A wire network of five cells at flux 1/5 per square

· · 1 ·
· 2 2 3
4 4 5 ·

Equal digits mark the unit squares of one cell, and thin wires follow the cells' outlines. With f = 1/5 flux quanta per square, bound the lowest eigenvalue λ of (−i d/ds − a)², where a is the vector potential along a wire and junctions are Kirchhoff. In a superconductor, λ sets the Little–Parks shift of Tc.

Bounds are rounded outwards (lower ones down, upper ones up). Percentages come from the printed bounds.

From the picture's lower left corner, the junctions are at A(2, 2), B(3, 2), C(1, 1), D(2, 1), E(3, 1), F(2, 0). A ring of length P whose flux is δ from an integer costs at least (2πδ/P)². Share out each wire's kinetic energy among rings:

cells enclosed | wires | P | flux | level | share | share×level ≥
1 | AB AB′ | 4 | 1/5 | π²/100 | 3/5 | 0.0592
2 | AB AC BE CD DE | 6 | 2/5 | 4π²/225 | 1/5 | 0.0350
3 | BE BE′ | 4 | 1/5 | π²/100 | 3/5 | 0.0592
4 | CD CF DF | 6 | 2/5 | 4π²/225 | 1/5 | 0.0350
5 | DE DF EF | 4 | 1/5 | π²/100 | 3/10 | 0.0296
1, 2 | AB′ AC BE CD DE | 8 | 3/5 | π²/100 | 1/10 | 0.0098
2, 3 | AB AC BE′ CD DE | 8 | 3/5 | π²/100 | 1/10 | 0.0098
2, 5 | AB AC BE CD DF EF | 8 | 3/5 | π²/100 | 1/10 | 0.0098
4, 5 | CD CF DE EF | 8 | 3/5 | π²/100 | 3/10 | 0.0296
1, 2, 3, 4, 5 | AB′ AC BE′ CF EF | 14 | 7/5 | 4π²/1225 | 3/10 | 0.0096

No wire's shares may exceed 1 in all, and each wire collects share×level from every ring through it. The phase θ is for later.

wire | cells beside it | ℓ | θ = 2πf∫x dy | share used | cost per probability
AB | 1, 2 | 1 | 0 | 1 | 0.0592 + 0.0350 + 0.0098 + 0.0098 = 0.1138
AB′ | 1 | 3 | −2π/5 | 1 | 0.0592 + 0.0098 + 0.0096 = 0.0786
AC | 2 | 2 | −2π/5 | 4/5 | 0.0350 + 0.0098 + 0.0098 + 0.0098 + 0.0096 = 0.0740
BE | 2, 3 | 1 | −6π/5 | 1 | 0.0350 + 0.0592 + 0.0098 + 0.0098 = 0.1138
BE′ | 3 | 3 | −8π/5 | 1 | 0.0592 + 0.0098 + 0.0096 = 0.0786
CD | 2, 4 | 1 | 0 | 1 | 0.0350 + 0.0350 + 0.0098 + 0.0098 + 0.0098 + 0.0296 = 0.1290
CF | 4 | 4 | 0 | 4/5 | 0.0350 + 0.0296 + 0.0096 = 0.0742
DE | 2, 5 | 1 | 0 | 1 | 0.0350 + 0.0296 + 0.0098 + 0.0098 + 0.0296 = 0.1138
DF | 4, 5 | 1 | −4π/5 | 3/5 | 0.0350 + 0.0296 + 0.0098 = 0.0744
EF | 5 | 2 | −6π/5 | 1 | 0.0296 + 0.0098 + 0.0296 + 0.0096 = 0.0786

The cheapest wire bounds the whole, so λ ≥ 0.0740, set by AC. From above, London's trial state has constant modulus. If its phase winds (0, 1, 0, 0, 0) times around the cells, its loop currents 2πj obey Kirchhoff's equations, with lengths as resistances and winding − flux as the source:

4j₁ − j₂ = −1/5
−j₁ + 6j₂ − j₃ − j₄ − j₅ = 1 − 2/5
−j₂ + 4j₃ = −1/5
−j₂ + 6j₄ − j₅ = −2/5
−j₂ − j₄ + 4j₅ = −1/5

Thus j ≈ (−0.03231, 0.07074, −0.03231, −0.06288, −0.04803), and Σj×(right side) ≈ 0.09013. Times 4π², over the total length 19, this gives λ ≤ 0.1873. The windings (0, 0, 0, 1, 0) give the next-lowest value, 0.2490.

Solving on each wire gives an exact count. The levels below k² number Σ⌊kℓ/π⌋ plus the negative pivots of the Hermitian matrix with diagonal Σ cot kℓ and off-diagonals −Σexp(iθ)/sin kℓ.

Here every kℓ is below π, so only the pivots count.

k | pivots, A to F | count
0.402 | 3.70, 2.93, 2.31, 4.22, 1.87, 0.00058 | 0
0.4021 | 3.70, 2.93, 2.30, 4.22, 1.87, −0.0041 | 1

The count gives 0.161604 ≤ λ ≤ 0.161685. The rings reach 46% of that upper bound, and London's exceeds it by 16%.

The three methods at this and other fields:

flux f | rings' bound, best shares | λ | London's bound | windings
1/20 | 0.0123 | 0.0192 to 0.0193 | 0.0195 | (0, 0, 0, 0, 0)
1/10 | 0.0488 | 0.0749 to 0.0750 | 0.0777 | (0, 0, 0, 0, 0)
1/5 | 0.0788 | 0.161604 to 0.161685 | 0.188 | (0, 1, 0, 0, 0)
3/10 | 0.105 | 0.193 to 0.194 | 0.204 | (0, 1, 0, 1, 0)
2/5 | 0.0515 | 0.167 to 0.168 | 0.256 | (0, 1, 0, 1, 0)
1/2 | 0.112 | 0.165 to 0.166 | 0.400 | (0, 1, 0, 1, 1)